Heat-bath dynamics of sequences of 4 letters with forbidden neighbours

Each site of an infinite chain holds one of a, b, c, d. There may be no string cb, cc, db or dd. All allowed configurations have equal weight. At rate 1 each site is redrawn given all the others. Bound the generator's gap Δ in equilibrium.

All bounds are rounded outwards (lower ones down, upper ones up). The percentage width comes from the printed bounds, as does the percentage after “at least”, which is rounded down.

Minus the generator is H = Σhᵢ, with projectors hᵢ = 1 − (conditional average over site i). In each context, with a dot for that site, the odds of a:b:c:d are
1:1:1:1 in a·a b·a
1:1:0:0 in a·b b·b
1:1:0:1 in a·c b·c
1:1:1:0 in a·d b·d
1:0:0:1 in c·a c·c
1:0:1:0 in d·a d·d
Elsewhere its value is forced.
The moves connect all fillings of 2 or more sites, so only constants are invariant.

Path coupling gives Δ ≥ κ if a one-site difference between two copies always heals faster, by κ, than it spreads. The same update rule extends to forbidden configurations, so the copies may pass through those. The difference heals at rate 1, and spreads at the total variation by which it shifts a neighbour's law. When the site beyond is a, b, c, d, that is:
difference | left | right | worst total
a/b | 1/2, 1/2, 1/2, 1/2 | 0, 0, 0, 0 | 1/2
a/c | 1/4, 1/4, 0, 1/2 | 1/2, 1/2, 1/3, 2/3 | 7/6
a/d | 1/4, 1/4, 1/2, 0 | 1/2, 1/2, 2/3, 1/3 | 7/6
b/c | 1/3, 1/3, 1/2, 0 | 1/2, 1/2, 1/3, 2/3 | 7/6
b/d | 1/3, 1/3, 0, 1/2 | 1/2, 1/2, 2/3, 1/3 | 7/6
c/d | 1/3, 1/3, 1/2, 1/2 | 1/2, 0, 1/2, 1/2 | 1
So κ = 1 − 7/6 = −1/6, which fails.

H² is H plus anticommutators, and only nearby ones can be negative. They obey {hᵢ,hⱼ} ≥ −c(hᵢ + hⱼ), with c the largest canonical correlation below 1 between the two sites, given the rest. The leading cases, one for each nonzero value:
context | joint weights | c²
a··a | [[1,1,1,1], [1,1,1,1], [1,0,0,1], [1,0,1,0]] | (8x − 1)(6x − 1) = 0, x = 1/6
a··b | [[1,1,0,0], [1,1,0,0], [1,0,0,0], [1,0,0,0]] | 1/4
a··c | [[1,1,0,1], [1,1,0,1], [1,0,0,1], [1,0,0,0]] | 72x² − 19x + 1 = 0, x = (19 + √73)/144
c··c | [[1,1,0,1], [0,0,0,0], [0,0,0,0], [1,0,0,0]] | 1/3
So c ≤ 0.578: H² ≥ (1 − 2c)H has coefficient −0.156 and fails.

The transfer matrix on a, b, c, d is [[1,1,1,1], [1,1,1,1], [1,0,0,1], [1,0,1,0]]. From (x + 1)x²(x − 3) = 0 its top eigenvalue is 3, with left vector (4, 2, 3, 3) and right (2, 2, 1, 1). So P(aa) = 4/27, P(ab) = 4/27, P(ac) = 2/27, P(ad) = 2/27, P(ba) = 2/27, P(bb) = 2/27, P(bc) = 1/27, P(bd) = 1/27, P(ca) = 1/9, P(cd) = 1/18, P(da) = 1/9, P(dc) = 1/18.

Upper bounds. A test function Σₓe^(ikx)uₓ gives Δ ≤ f/S, its Dirichlet form over its variance, per site. Below, [w] is 1 where the string w occurs and 0 elsewhere. For u = [c] − [d] at k = π, f sums probability × rate × |change|² over one direction of each move that contributes: a(c→a)a 4/81 × 1/4 × 1; a(c→a)d 2/81 × 1/3 × 1; a(c→b)a 4/81 × 1/4 × 1; a(c→b)d 2/81 × 1/3 × 1; a(d→a)a 4/81 × 1/4 × 1; a(d→a)c 2/81 × 1/3 × 1; a(d→b)a 4/81 × 1/4 × 1; a(d→b)c 2/81 × 1/3 × 1; a(d→c)a 4/81 × 1/4 × 4; b(c→a)a 2/81 × 1/4 × 1; b(c→a)d 1/81 × 1/3 × 1; b(c→b)a 2/81 × 1/4 × 1; b(c→b)d 1/81 × 1/3 × 1; b(d→a)a 2/81 × 1/4 × 1; b(d→a)c 1/81 × 1/3 × 1; b(d→b)a 2/81 × 1/4 × 1; b(d→b)c 1/81 × 1/3 × 1; b(d→c)a 2/81 × 1/4 × 4; c(d→a) 1/18 × 1/2 × 1; d(c→a) 1/18 × 1/2 × 1. S is the Fourier sum of the covariances at all distances. The best few distinct bounds from each length of string, with k the best multiple of π/2 or π/3 for each u:
u | mean | covariance at distance 0, 1, … | k | S | f | Δ ≤
[a] | 4/9 | 20/81, −4/81, 0 | π | 28/81 | 16/81 | 4/7
[c] | 1/6 | 5/36, −1/36, 1/108 | π | 2/9 | 35/324 | 35/72
[a] − [c] | 5/18 | 173/324, −37/324, 1/108 | π | 64/81 | 137/324 | 137/256
[c] − [d] | 0 | 1/3, −1/9, 1/27 | π | 2/3 | 41/162 | 41/108
[ca] | 1/9 | 8/81, −1/81, 0 | π | 10/81 | 11/108 | 33/40
[cd] | 1/18 | 17/324, −1/324, 1/324 | π | 11/162 | 5/81 | 10/11
Optimizing u on 2, 3, 4, 5 sites (8, 24, 72, 216 parameters, 0.2 s) gives Δ ≤ 0.3794, 0.3683, 0.36781, 0.36779 at k = π.

Lower bounds. Let εₘ be the least nonzero level of m consecutive terms with the worst fixed boundary. Terms more than 1 apart commute, so their products are ≥ 0, and ‖h‖ ≤ 1. Squaring the block and adding its translates, as Knabe did, then gives Δ ≥ (mεₘ − 1)/(m − 1). Gosset and Mozgunov's weights j(m + 1 − j) on the terms give (35/32)(ε₅ − 1/7) at m = 5. A semidefinite program also finds a γ for which H² − γH splits into positive m-term pieces and positive distant products, so Δ ≥ γ.
m | largest matrix | εₘ ≥ | that boundary | Knabe | Gosset–Mozgunov | unknowns in the program | γ | seconds
2 | 12 | 0.4226 | c…c | none | none | 30 | 0.244 | 0.08
3 | 36 | 0.4460 | c…a | 0.169 | 0.202 | 374 | 0.3604 | 0.3
4 | 108 | 0.4280 | c…a | 0.237 | 19/70 | 3686 | 0.36710 | 17
5 | 324 | 0.4138 | c…a | 0.267 | 0.296 | – | not run | 0.4

So 0.36710 ≤ Δ ≤ 0.36779, a width of 0.19% of the upper bound. The level ε₅ exceeds Δ by at least 12%.